Closing the energy window by Temple's bound: 6 electrons in 5 orbitals of the molecule NC1=NS1

The molecule CH₂N₂S (SMILES NC1=NS1, with its heavy atoms numbered from the left). Bond lengths in Å: N1–C 1.31; C–N3 1.25. We keep 6 electrons in 5 localized RHF/cc-pVDZ orbitals, and freeze the other 32. Filled in the mean field: 1 = σ(N1–C), 2 = p(N1), 3 = π(C–N3). Empty: 4 = π*(C–N3), 5 = σ*(N1–C).
H = Σ h_pq E_pq + ½ Σ (pq|rs) (E_pq E_rs − δ_qr E_ps), where E_pq = a†_p↑ a_q↑ + a†_p↓ a_q↓. It is defined by these rounded integrals, in millihartree, with h_pq = h_qp and (pq|rs) = (qp|rs) = (rs|pq). Any others are small, and are set to zero.
h11 = −3632, h22 = −2719, h33 = −2216, h44 = −2153, h55 = −2307, h15 = −114, h23 = −133, h24 = 62, h34 = −242
(11|11) = 812, (11|22) = 573, (11|33) = 335, (11|44) = 470, (11|55) = 732, (22|22) = 606, (22|33) = 261, (22|44) = 369, (22|55) = 552, (33|33) = 554, (33|44) = 476, (33|55) = 353, (44|44) = 515, (44|55) = 484, (55|55) = 719
(12|12) = 62, (13|13) = 8, (14|14) = 24, (15|15) = 166, (23|23) = 10, (24|24) = 63, (25|25) = 29, (34|34) = 125, (35|35) = 9, (45|45) = 36
(11|15) = 39, (11|23) = 33, (11|24) = −27, (11|34) = 103, (22|15) = 107, (22|23) = 9, (22|24) = −97, (22|34) = 62, (33|15) = −61, (33|23) = −10, (33|24) = 66, (33|34) = −69, (44|15) = −64, (44|23) = 15, (44|24) = 46, (44|34) = 30, (55|15) = 28, (55|23) = 29, (55|24) = −27, (55|34) = 103
(12|13) = 13, (12|14) = 10, (12|25) = 24, (12|35) = −12, (12|45) = −34, (13|14) = 12, (13|25) = −4, (13|35) = −8, (13|45) = −15, (14|25) = −16, (14|35) = −12, (14|45) = −22, (15|23) = −15, (15|24) = −76, (15|34) = −26, (23|24) = 8, (23|34) = 32, (24|34) = −1, (25|35) = 4, (25|45) = −1, (35|45) = 16

The aim is a high lower bound on the lowest singlet level of one symmetry, proved with a short trial state. The exact low levels and their states were computed first, by diagonalization. No proof relies on them, but they were used to pose the problem, and help to choose the symmetry, where to start and which bounds to try or keep. A ket such as |22ud0⟩ is the normalized, spin-adapted configuration with those occupations n1, n2, …, where u and d are single electrons that raise and lower the running spin by ½ (Condon–Shortley phases, creators in orbital order). Numbers are shown rounded, so 0.00 need not be exactly zero, and bounds are rounded outwards. Any number whose inputs aren't all shown comes from unrounded values, and a list of the lowest or largest may stop within a tie.

Setting up
Every term of H conserves the parity of n1 + n5. E₁ ≤ E₂ ≤ … are the levels of H on the 28 singlet configurations of 6 electrons with n1 + n5 even.
Measure energies from ⟨22200|H|22200⟩ = 2h11 + 2h22 + 2h33 + (11|11) + (22|22) + (33|33) + 4(11|22) + 4(11|33) + 4(22|33) − 2(12|12) − 2(13|13) − 2(23|23) = −2·3632 − 2·2719 − 2·2216 + 812 + 606 + 554 + 4·573 + 4·335 + 4·261 − 2·62 − 2·8 − 2·10 = −10646. The mean field of |22200⟩, F_pq = h_pq + Σ_r n_r [(pq|rr) − ½(pr|rq)], has F11 = −1074, F22 = −517, F33 = −488, F44 = 265, F55 = 763 and F23 = −81, with the rest at most 1 in size.
The lowest diagonal energies:
  |22200⟩ at 0
  ⟨22ud0|H|22ud0⟩ = F44 − F33 − (33|44) + 2(34|34) = 265 + 488 − 476 + 2·125 = 527 (π → π*)
  ⟨2u2d0|H|2u2d0⟩ = F44 − F22 − (22|44) + 2(24|24) = 265 + 517 − 369 + 2·63 = 539 (p(N1) → π*)
  ⟨2ud20|H|2ud20⟩ = 2F44 − F22 − F33 + (44|44) + (22|33) − 2(22|44) − 2(33|44) + (23|23) + (24|24) + (34|34) = 2·265 + 517 + 488 + 515 + 261 − 2·369 − 2·476 + 10 + 63 + 125 = 819 (p(N1) π → π*²)
  |22020⟩ at 921, |20220⟩ at 1335

A trial state for E₁
A trial state ψ has a mean μ, which is an upper bound, a residual r = (H − μ)ψ and a variance σ² = |r|²/|ψ|². Start from ψ = |22200⟩, with μ = 0. Its couplings include:
  ⟨22020|H|22200⟩ = (34|34) = 125 (π² → π*²)
  ⟨uu2dd|H|22200⟩ = −√3 [(14|25) − (15|24)] = −√3 [−16 + 76] = −103.9 (σ p(N1) → π* σ*)
  ⟨ud2ud|H|22200⟩ = −(14|25) − (15|24) = 16 + 76 = 92
  ⟨02202|H|22200⟩ = (15|15) = 166 (σ² → σ*²)
So σ² = 166² + 125² + 104² + 92² + … = 70000. If the first level is E and the second is at least β > μ, then ⟨(H − E)(H − β)⟩ ≥ 0 gives Temple's bound E ≥ μ − σ²/(β − μ), whose last term is the loss.

A lower bound on E₂
Gershgorin's theorem, with positive weights w, comes from a square (w_g c_f ± w_f c_g)² in the amplitudes of each two coupled configurations. Outside a chosen model space, it puts H above the diagonal matrix G_f = H_ff − R_f/w_f, with R_f = Σ |H_fg| w_g over the others outside. If the model space has m configurations, then by min-max level m + 1 is at least the lowest row G_f.
Take |22200⟩ as the model space. Equal weights give:
  |22ud0⟩: 527 − (166 to |02ud2⟩ + 139 to |22020⟩ + 73 to |uud2d⟩ + 395 to 15 others) = −246
  |2u2d0⟩: 539 − (203.65 to |20220⟩ + 166 to |0u2d2⟩ + 152.74 to |ud2ud⟩ + 656.7 to 15 others) = −640.1
  |2ud20⟩: 819 − (166 to |0ud22⟩ + 156 to |uud2d⟩ + 135 to |udu2d⟩ + 486 to 15 others) = −124
The other 24 rows are at least 139. So E₂ ≥ −641. With β = −641, which isn't above μ, there's no bound yet.

The gap or the state?
To second order, μ can fall to 0 − 43 = −43, against β = −641, which isn't at least 10 higher. So work on the gap.

A better lower bound on E₂
No weights can lift every row above a configuration's second-order energy, the lowest root of t = H_ff − Σ H_fg²/(H_gg − t), since each neighbour g needs w_g ≥ |H_fg| w_f/(H_gg − t). The lowest root, for |2u2d0⟩, is t = 539 − 204²/(1335 − t) − 64²/(527 − t) − 153²/(1792 − t) − … = 392. The true limit for weights is 286 (computed), the lowest level outside the model space if every coupling is made negative. To reach a target t, start at w = 1 and keep raising each weight to the first whole number above R_f/(H_ff − t).
Take the target t = 260, which bisection finds to be the highest multiple of 20 that weights of up to 50 reach. Four rows fall short, the worst needing 773/267 = 2.9 for |22ud0⟩, 1179/279 = 4.2 for |2u2d0⟩ and 943/559 = 1.7 for |2ud20⟩. The weights settle at 28 for |2u2d0⟩; 19 for |22ud0⟩; 10 for |2ud20⟩ and |20220⟩; 8 for |22020⟩; 6 for |uu2dd⟩; 2 to 5 for 16 more; 1 elsewhere. For example:
  |22ud0⟩: 527 − (64·28 to |2u2d0⟩ + 139·8 to |22020⟩ + 2045 to 16 others)/19 = 267
  |2u2d0⟩: 539 − (204·10 to |20220⟩ + 64·19 to |22ud0⟩ + 4476 to 16 others)/28 = 263
So E₂ ≥ 260. With β = 260, E₁ ≥ 0.0 − 70000/260 = −270.

The gap or the state?
Within the eight lowest configurations, H's second eigenvalue shows that E₂ ≤ 408, so no β can be higher. Raising β to 408 would cut the loss by 1 − 260/408 = 36%, whereas one more configuration would cancel 39% of σ². So work on the state.

Improving the trial state for E₁
A configuration f with residual r is added to ψ with the amplitude that minimizes μ, about −r/Δ with Δ = H_ff − μ, for a gain of about r²/Δ/|ψ|² at second order. With g = β − μ, Temple's bound should rise by σ²/g − (σ² − r²/|ψ|²)/(g + gain) − gain, so the gain itself helps while the variance that is left is above g(g + gain), and hurts after that.
Candidates to add:
  |22020⟩: r = 125, Δ = 921, amplitude −0.13, gain 17, rise 56
  |uu2dd⟩: r = −104, Δ = 1878, amplitude 0.055, gain 5.7, rise 41
  |02202⟩: r = 166, Δ = 2609, amplitude −0.063, gain 11, rise 102
Add |02202⟩, the best one of these for the lower bound. Then μ = (−2·0.063·166 + 0.063²·2609)/1.004 = −10.5 and σ² = 40200. So E₁ ≥ −10.5 − 40160/270.5 = −159. Instead, |22020⟩ gives μ = −16.7, σ² = 54000, E₁ ≥ −212; |uu2dd⟩ gives μ = −5.7, σ² = 54700, E₁ ≥ −212.

The gap or the state?
Raising β to 408 would cut the loss by 1 − 270.5/418.5 = 35%, whereas two more configurations would cancel 61% of σ². So work on the state.

Improving the trial state for E₁
Candidates to add:
  |22020⟩: r = 125, Δ = 932, amplitude −0.13, gain 16.4, rise 46
  |20220⟩ (p(N1)² → π*²): r = 63, Δ = 1346, amplitude −0.047, gain 2.9, rise 13
  |uu2dd⟩: r = −104 + 0.063·132 = −96, Δ = 1889, amplitude 0.051, gain 4.8, rise 31
  |ud2ud⟩: r = 92 − 0.063·8 = 91, Δ = 1803, amplitude −0.051, gain 4.6, rise 28
Add |22020⟩ and |uu2dd⟩, the best two of these for the lower bound. Then |ψ|² = 1.023, μ = −31.6 and σ² = 14400. So E₁ ≥ −31.6 − 14400/292 = −81.

The gap or the state?
Raising β to 408 would cut the loss by 1 − 292/440 = 34%, whereas four more configurations would cancel 84% of σ². So work on the state.

Improving the trial state for E₁
Candidates to add:
  |20220⟩: r = 63 − 0.051·132 − 0.13·10 = 55, Δ = 1367, amplitude −0.04, gain 2.16, rise 8.3
  |u2dud⟩ (σ π → π* σ*): r = 38 + 0.13·4 + 0.063·4 + 0.051·4.3 = 39, Δ = 1616, amplitude −0.024, gain 0.92, rise 4.3
  |ud2ud⟩: r = 92 − 0.051·152 − 0.063·8 = 84, Δ = 1824, amplitude −0.046, gain 3.7, rise 20
  |02022⟩: r = −0.13·166 − 0.063·125 = −29.5, Δ = 3524, amplitude 0.008, gain 0.24, rise 2.7
Add |20220⟩ and |ud2ud⟩, the best two of these for the lower bound. Then |ψ|² = 1.027, μ = −37.5 and σ² = 6100. So E₁ ≥ −37.49 − 6100/297.5 = −58.0.

The gap or the state?
Raising β to 408 would cut the loss by 1 − 297.5/445 = 33%, whereas six more configurations would cancel 75% of σ². So work on the state.

Improving the trial state for E₁
Candidates to add:
  |22ud0⟩: r = −0.13·139 − 1.4 + 0.051·13 + 0.046·13 + … = −17.7, Δ = 564, amplitude 0.031, gain 0.54, rise 0.52
  |2u2d0⟩: r = −0.04·204 − 0.051·152 − 0.046·153 + 0.13·45 + … = −15.62, Δ = 576, amplitude 0.027, gain 0.412, rise 0.41
  |20202⟩: r = 29 − 0.063·62 + 0.046·52 − 0.04·36 + … = 27.5, Δ = 1772, amplitude −0.015, gain 0.41, rise 2.1
  |u2dud⟩: r = 38 − 0.046·84.5 + 0.13·4 + 0.063·4 + … = 35, Δ = 1621, amplitude −0.022, gain 0.74, rise 3.3
  |u022d⟩: r = 0.04·417 + 0.051·176 + 0.046·117 = 31, Δ = 2834, amplitude −0.011, gain 0.33, rise 2.8
  |02220⟩: r = 24 − 0.04·62 + 0.046·52 − 0.063·36 + … = 22, Δ = 2210, amplitude −0.01, gain 0.21, rise 1.4
  |02022⟩: r = −0.13·166 − 0.063·125 = −29.5, Δ = 3529, amplitude 0.008, gain 0.24, rise 2.6
  |00222⟩: r = −0.04·166 − 0.051·104 − 0.046·92 − 0.063·63 = −20, Δ = 4031, amplitude 0.005, gain 0.098, rise 1.2
Add |20202⟩, |u2dud⟩, |u022d⟩ and |02022⟩, the best four of these for the lower bound. Then |ψ|² = 1.028, μ = −39.2 and σ² = 2060. So E₁ ≥ −39.213 − 2064/299 = −46.2. Choosing by gain gives μ = −39.48, σ² = 3380, E₁ ≥ −50.8.

Result
The states that were shown but not kept give E₁ ≤ −39.4. The trial state is now ψ = |22200⟩ − 0.063|02202⟩ − 0.13|22020⟩ + 0.051|uu2dd⟩ − 0.04|20220⟩ − 0.046|ud2ud⟩ − 0.015|20202⟩ − 0.022|u2dud⟩ − 0.011|u022d⟩ + 0.008|02022⟩. So E₁ lies in [−46.2, −39.4], a window of 6.8. Diagonalization gives E₁ = −40.995 and E₂ = 381 (computed). So μ is 1.78 too high, as if all of the residual lay 2060/1.78 = 1200 above it, whereas Temple's bound has to put it at β − μ = 299.
Temple's loss with each β, for the states with σ² = 40200 and 2060:
  equal weights, β = −641: no bound
  unequal weights, β = 260: 150 and 6.9
  the exact E₂, β = 381: 100 and 4.9

The other symmetries
O₁ ≤ O₂ ≤ … are the levels of H on the 22 singlet configurations of 6 electrons with any other parities. These need only pass −39.4.
Take an empty model space. Equal weights give:
  |2u20d⟩: 786 − (125 to |2u02d⟩ + 102 to |ud202⟩ + 70 to |202ud⟩ + 338 to 13 others) = 151
  |22u0d⟩: 916 − (187 to |220ud⟩ + 98 to |u2d02⟩ + 88.4 to |2udud⟩ + 430.8 to 13 others) = 111.8
The other 20 rows are at least 440. So O₁ ≥ 111. Hence E₁ is the lowest singlet level of any symmetry.

A second case: the out-of-plane π electrons of the molecule NC1=NS1 with its C–S bond stretched to 1.90 Å

The molecule CH₂N₂S (SMILES NC1=NS1, with its heavy atoms numbered from the left), with its C–S bond stretched from 1.74 to 1.90 Å. Bond lengths in Å: C–N3 1.24. We keep 6 electrons in 4 localized RHF/6-31G orbitals, and freeze the other 32. Filled in the mean field: 1 = p(N1), 2 = π(C–N3), 3 = p(S). Empty: 4 = π*(C–N3).
Now H has these integrals:
h11 = −1995, h22 = −2067, h33 = −1692, h44 = −1740, h12 = −97, h13 = −5, h14 = −44, h23 = −85, h24 = −55, h34 = −19
(11|11) = 603, (11|22) = 264, (11|33) = 174, (11|44) = 365, (22|22) = 541, (22|33) = 251, (22|44) = 484, (33|33) = 474, (33|44) = 241, (44|44) = 515
(12|12) = 12, (14|14) = 66, (23|23) = 2, (24|24) = 139, (34|34) = 2
(11|12) = 12, (11|13) = −3, (11|14) = −104, (11|23) = 4, (11|24) = 66, (11|34) = 8, (22|12) = −9, (22|13) = 2, (22|14) = 70, (22|23) = −1, (22|24) = −67, (22|34) = 13, (33|12) = 2, (33|14) = 23, (33|24) = −1, (33|34) = −14, (44|12) = 15, (44|13) = 2, (44|14) = 46, (44|23) = 2, (44|24) = 23, (44|34) = 13
(12|14) = 7, (12|23) = 2, (12|24) = 39, (13|14) = 2, (14|24) = −5, (14|34) = 1, (23|24) = 7, (24|34) = −1

The aim is a high lower bound on the lowest singlet level, proved with a short trial state. Again the exact levels and states were used to pose the problem, and help to choose where to start.

Setting up
E₁ ≤ E₂ ≤ … are the levels of H on the 10 singlet configurations of 6 electrons.
Measure energies from ⟨2220|H|2220⟩ = 2h11 + 2h22 + 2h33 + (11|11) + (22|22) + (33|33) + 4(11|22) + 4(11|33) + 4(22|33) − 2(12|12) − 2(23|23) = −2·1995 − 2·2067 − 2·1692 + 603 + 541 + 474 + 4·264 + 4·174 + 4·251 − 2·12 − 2·2 = −7162. The mean field of |2220⟩ has F11 = −528, F22 = −510, F33 = −370, F44 = 233, F12 = −90 and F23 = −78, with the rest at most 6 in size.
The lowest diagonal energies:
  |2220⟩ at 0
  ⟨22ud|H|22ud⟩ = F44 − F33 − (33|44) + 2(34|34) = 233 + 370 − 241 + 2·2 = 366 (p(S) → π*)
  ⟨u22d|H|u22d⟩ = F44 − F11 − (11|44) + 2(14|14) = 233 + 528 − 365 + 2·66 = 528 (p(N1) → π*)
  ⟨2u2d|H|2u2d⟩ = F44 − F22 − (22|44) + 2(24|24) = 233 + 510 − 484 + 2·139 = 537 (π → π*)

A trial state for E₁
Start from ψ = |2220⟩, with μ = 0. Its couplings include:
  ⟨2202|H|2220⟩ = (34|34) = 2 (p(S)² → π*²)
  ⟨2022|H|2220⟩ = (24|24) = 139 (π² → π*²)
  ⟨ud22|H|2220⟩ = −√2 (14|24) = √2·5 = 7.1 (p(N1) π → π*²)
  ⟨0222|H|2220⟩ = (14|14) = 66 (p(N1)² → π*²)
So σ² = 139² + 66² + 7.1² + 2² + … = 23700.

A lower bound on E₂
Take |2220⟩ as the model space. Equal weights give:
  |22ud⟩: 366 − (74 to |2u2d⟩ + 38 to |2202⟩ + 25 to |2ud2⟩ + 41 to 4 others) = 188
  |u22d⟩: 528 − (211 to |0222⟩ + 65 to |2u2d⟩ + 55 to |2022⟩ + 58 to 3 others) = 139
  |2u2d⟩: 537 − (129 to |2022⟩ + 74 to |22ud⟩ + 65 to |u22d⟩ + 81 to 3 others) = 188
The other six rows are at least 445. So E₂ ≥ 139. With β = 139, E₁ ≥ 0.0 − 23700/139 = −171.

The gap or the state?
Within the seven lowest configurations, H's second eigenvalue shows that E₂ ≤ 325, so no β can be higher. Raising β to 325 would cut the loss by 1 − 139/325 = 57%, whereas one more configuration would cancel 81% of σ². So work on the state.

Improving the trial state for E₁
Candidates to add:
  |2022⟩: r = 139, Δ = 884, amplitude −0.15, gain 21, rise 122
  |0222⟩: r = 66, Δ = 1312, amplitude −0.05, gain 3.3, rise 31
Add |2022⟩, the best one of these for the lower bound. Then μ = (−2·0.15·139 + 0.15²·884)/1.0225 = −21.3 and σ² = 4960. So E₁ ≥ −21.3 − 4960/160 = −52.3. Instead, |0222⟩ gives μ = −3.3, σ² = 19400, E₁ ≥ −139.7.

The gap or the state?
Raising β to 325 would cut the loss by 1 − 160/346 = 54%, whereas two more configurations would cancel 88% of σ². So work on the state.

Improving the trial state for E₁
Candidates to add:
  |2u2d⟩: r = −0.15·129 + 1.4 = −18, Δ = 558, amplitude 0.032, gain 0.56, rise 1.5
  |ud22⟩: r = 0.15·65 + 7.1 = 17, Δ = 823, amplitude −0.02, gain 0.34, rise 1.5
  |0222⟩: r = 66 − 0.15·12 = 64, Δ = 1333, amplitude −0.048, gain 3.0, rise 22
Add |0222⟩, the best one of these for the lower bound. Then |ψ|² = 1.025, μ = −24.3 and σ² = 1030. So E₁ ≥ −24.3 − 1030/163 = −30.7. Instead, |2u2d⟩ gives μ = −21.9, σ² = 4760, E₁ ≥ −51.5; |ud22⟩ gives μ = −21.7, σ² = 4960, E₁ ≥ −52.6.

The gap or the state?
Raising β to 325 would cut the loss by 1 − 163/349 = 53%, whereas three more configurations would cancel 98% of σ². So work on the state.

Improving the trial state for E₁
Candidates to add:
  |2u2d⟩: r = −0.15·128.7 + 1.4 + 0.048·9.9 = −17.4, Δ = 561, amplitude 0.031, gain 0.53, rise 1.3
  |2ud2⟩ (π p(S) → π*²): r = 0.15·102 + 1.4 = 16.7, Δ = 829, amplitude −0.02, gain 0.33, rise 1.3
  |ud22⟩: r = 0.15·65 + 7.1 + 0.048·95 = 21.4, Δ = 826, amplitude −0.026, gain 0.54, rise 2.2
Add them all. Then |ψ|² = 1.027, μ = −25.84 and σ² = 160. So E₁ ≥ −25.83997 − 160/165 = −26.81.

The gap or the state?
Raising β to 325 would cut the loss by 1 − 165/351 = 53%, whereas six more configurations would cancel 95% of σ². So work on the state.

Improving the trial state for E₁
Candidates to add:
  |2220⟩ again: r = 25.8 − 0.15·139 − 0.048·66 − 0.026·7.1 + … = 1.7, Δ = 26, amplitude −0.068, gain 0.12, rise −0.10
  |2202⟩: r = 0.02·103.24 + 2 − 0.15·2 = 3.765, Δ = 1261, amplitude −0.003, gain 0.011, rise 0.073
  |2022⟩ again: r = 139 − 0.15·910 + 0.031·129 + 0.02·102 + … = 9.67, Δ = 910, amplitude −0.011, gain 0.10, rise 0.45
  |u2d2⟩: r = −0.026·77 − 1.41 − 0.02·57 + 0.15·2.8 = −4.13, Δ = 935, amplitude 0.004, gain 0.018, rise 0.083
Add |2022⟩, the best one of these for the lower bound. Then |ψ|² = 1.030, μ = −25.94 and σ² = 74.3. So E₁ ≥ −25.9395 − 74.3/164.9 = −26.40. Instead, |2220⟩ gives μ = −25.958, σ² = 72.9, E₁ ≥ −26.40; |2202⟩ gives μ = −25.85, σ² = 145, E₁ ≥ −26.73; |u2d2⟩ gives μ = −25.86, σ² = 143, E₁ ≥ −26.73.

Result
The states that were shown but not kept give E₁ ≤ −25.95. The trial state is now ψ = |2220⟩ − 0.161|2022⟩ − 0.048|0222⟩ + 0.031|2u2d⟩ − 0.02|2ud2⟩ − 0.026|ud22⟩. So E₁ lies in [−26.4, −25.95], a window of 0.45. Diagonalization gives E₁ = −26.0725 and E₂ = 322 (computed). So μ is 0.133 too high, as if all of the residual lay 74.3/0.133 = 560 above it, whereas Temple's bound has to put it at β − μ = 165.
Temple's loss with each β, for the states with σ² = 4960 and 74.3:
  equal weights, β = 139: 31 and 0.45
  the exact E₂, β = 322: 14 and 0.21